Spin-3/2 Ising model on the fcc lattice of corners and face centres, with J₁, J₁′ and D

The infinite fcc lattice of corners and face centres consists of the integer points (x, y, z) with no odd coordinate (type A) or two (type B), with metric R² = x² + y² + z². Each site has a doubled spin S = ±1 or ±3, and H = Σ J SᵢSⱼ + Σ D Sᵢ², counting each pair once, with couplings labelled by symmetry class.

class | R² | example | pairs per site
1 | 2 | (0,0,0) to (1,1,0), A–B | 3
1′ | 2 | (1,1,0) to (1,0,1), B–B | 3

Bound the ground-state energy per site, E₀, for (J₁, J₁′, D) = (3, 1, 3), (−3, 2, 2) and (−5, 4, 11).

With spatial averages Q = ⟨S²⟩ and C = ⟨SᵢSⱼ⟩, the energy per site is E = 3J₁C₁ + 3J₁′C₁′ + (1/4)DQ_A + (3/4)DQ_B. An inequality that holds in every state of a small cluster can be averaged over all the cluster's symmetry images. That makes it a linear constraint on these moments in any configuration, periodic or not. Below, a, b, c, … are the values on a cluster's sites, in order, and brackets give the classes of their pairs. Each step adds a constraint that the last optimum violates, and minimizes E again. The steps were picked from a wider search, with the final certificate known.

For (3, 1, 3), E = (3/4)Q_A + (9/4)Q_B + 9C₁ + 3C₁′. Term by term, E ≥ −105 at the moments (Q_A, Q_B, C₁, C₁′) = (1, 1, −9, −9).
On the pair a (0,0,0), b (1,1,0) [types AB; in class 1], L₁ = ⟨(a+b)²⟩ = Q_A + Q_B + 2C₁ ≥ 0. It was −16 at the last optimum; now linear programming gives E ≥ −81 at (9, 9, −9, −9).
On the equilateral triangle a (0,0,0), b (1,1,0), c (1,0,1) [types ABB; ab, ac in class 1; bc in 1′], ⟨(3a+2b+2c)²⟩ = 9Q_A + 8Q_B + 24C₁ + 8C₁′ ≥ 1, as the sum is odd, so L₂ = −1 + 9Q_A + 8Q_B + 24C₁ + 8C₁′ ≥ 0. It was −136; now E ≥ −30 at (9, 9, −9, 8).
On the sites of L₂, ab + ac + bc ≥ −9 in all 4³ states, so L₃ = 9 + 2C₁ + C₁′ ≥ 0. It was −1; now E ≥ −57/2 at (9, 7, −8, 7).
On the sites of L₁, a² + 3b² + 4ab ≥ 0 in all 4² states, so L₄ = Q_A + 3Q_B + 4C₁ ≥ 0. It was −2; now E ≥ −27 at (73/9, 73/9, −73/9, 65/9).
The certificate is E + 27 = 3L₃ + (3/4)L₄, in which no term is negative. From above, a search of periodic cells suggests S = −3 on type A and S = +3 on type B. Per cell SᵢSⱼ sums to −108 over 12 and 108 over 12 pairs, and the moments are (9, 9, −9, 9), so E₀ = −27.
Relative to the ordering energy (a uniformly random configuration’s energy minus this one’s), 15 + 27 = 42, the gap went 186%, 129%, 7.1%, 3.6%, 0, and dropping one constraint reopens it to 7.1% (L₃) or 3.6% (L₄). In this structure (0,1,1) and its periodic copies can each change at no cost, and no two share a term, so the residual entropy is at least (1/4) ln 2 per site.

For (−3, 2, 2), E = (1/2)Q_A + (3/2)Q_B − 9C₁ + 6C₁′. With L₁ to L₄, E ≥ −133 at (1, 1, 9, −9).
On the sites of L₁, L₅ = ⟨(a−b)²⟩ = Q_A + Q_B − 2C₁ ≥ 0. It was −16; now E ≥ −117 at (9, 9, 9, −9).
On the sites of L₂, (b+c−a)² ≥ 1 gives L₆ = −1 + Q_A + 2Q_B − 4C₁ + 2C₁′ ≥ 0. It was −28; now E ≥ −54 at (9, 9, 2, −9).
On (1,1,0), (1,0,1), (0,1,1) [types BBB; all pairs in class 1′], (a+b+c)² ≥ 1 gives L₇ = −1 + 3Q_B + 6C₁′ ≥ 0. It was −28; now E ≥ −47 at (9, 9, 13/3, −13/3).
On the sites of L₂, −ab − ac + bc ≥ −9 in all 4³ states, so L₈ = 9 − 2C₁ + C₁′ ≥ 0. It was −4; now E ≥ −33 at (1, 9, 7/3, −13/3).
On the sites of L₇, ab + ac + bc ≥ −9 in all 4³ states, so L₉ = 3 + C₁′ ≥ 0. It was −4/3; now E ≥ −97/3 at (19/3, 19/3, 3, −3).
On the regular tetrahedron a (0,0,0), b (1,1,0), c (1,0,1), d (0,1,1) [types ABBB; ab, ac, ad in 1; bc, bd, cd in 1′], L₁₀ = ⟨(b+c+d−a)²⟩ = Q_A + 3Q_B − 6C₁ + 6C₁′ ≥ 0. It was −32/3; now E ≥ −27 at (1, 9, 13/3, −1/3).
The certificate is E + 27 = 3L₈ + (1/2)L₁₀. Take S = +3 at (1,0,1); otherwise S = −3, with periods (2,0,0), (0,2,0), (0,0,2) (4-site cell). Per cell SᵢSⱼ sums to 36 over 12 and −36 over 12 pairs, and the moments are (9, 9, 3, −3), so E₀ = −27.
Relative to the ordering energy, 10 + 27 = 37, the gap went 286%, 243%, 73%, 54%, 16%, 14%, 0, and dropping one constraint reopens it to 32% (L₈) or 14% (L₁₀).

For (−5, 4, 11), E = (11/4)Q_A + (33/4)Q_B − 15C₁ + 12C₁′. With L₁ to L₁₀, E ≥ 0 at (9, 1, 3, 1).
The certificate is E = (3/2)L₆ + (3/2)L₁₀ + (1/4)(9 − Q_A) + (3/4)(−1 + Q_B). Take S = +3 on type A and S = +1 on type B. Per cell SᵢSⱼ sums to 36 over 12 and 12 over 12 pairs, which matches the optimum, so E₀ = 0.
Relative to the ordering energy, 55, dropping one constraint reopens the gap to 11% (L₆) or 22% (L₁₀). For general couplings the multipliers are (−3J₁ − 3J₁′)/2 on L₆, (J₁ + 2J₁′)/2 on L₁₀, (−4J₁ − 2J₁′ − D)/4 on (9 − Q_A) and (6J₁ + 3D)/4 on (−1 + Q_B). Varying J₁′ alone, the proof holds for 5/2 ≤ J₁′ ≤ 9/2.

The searches whose results were kept took 0.2 s.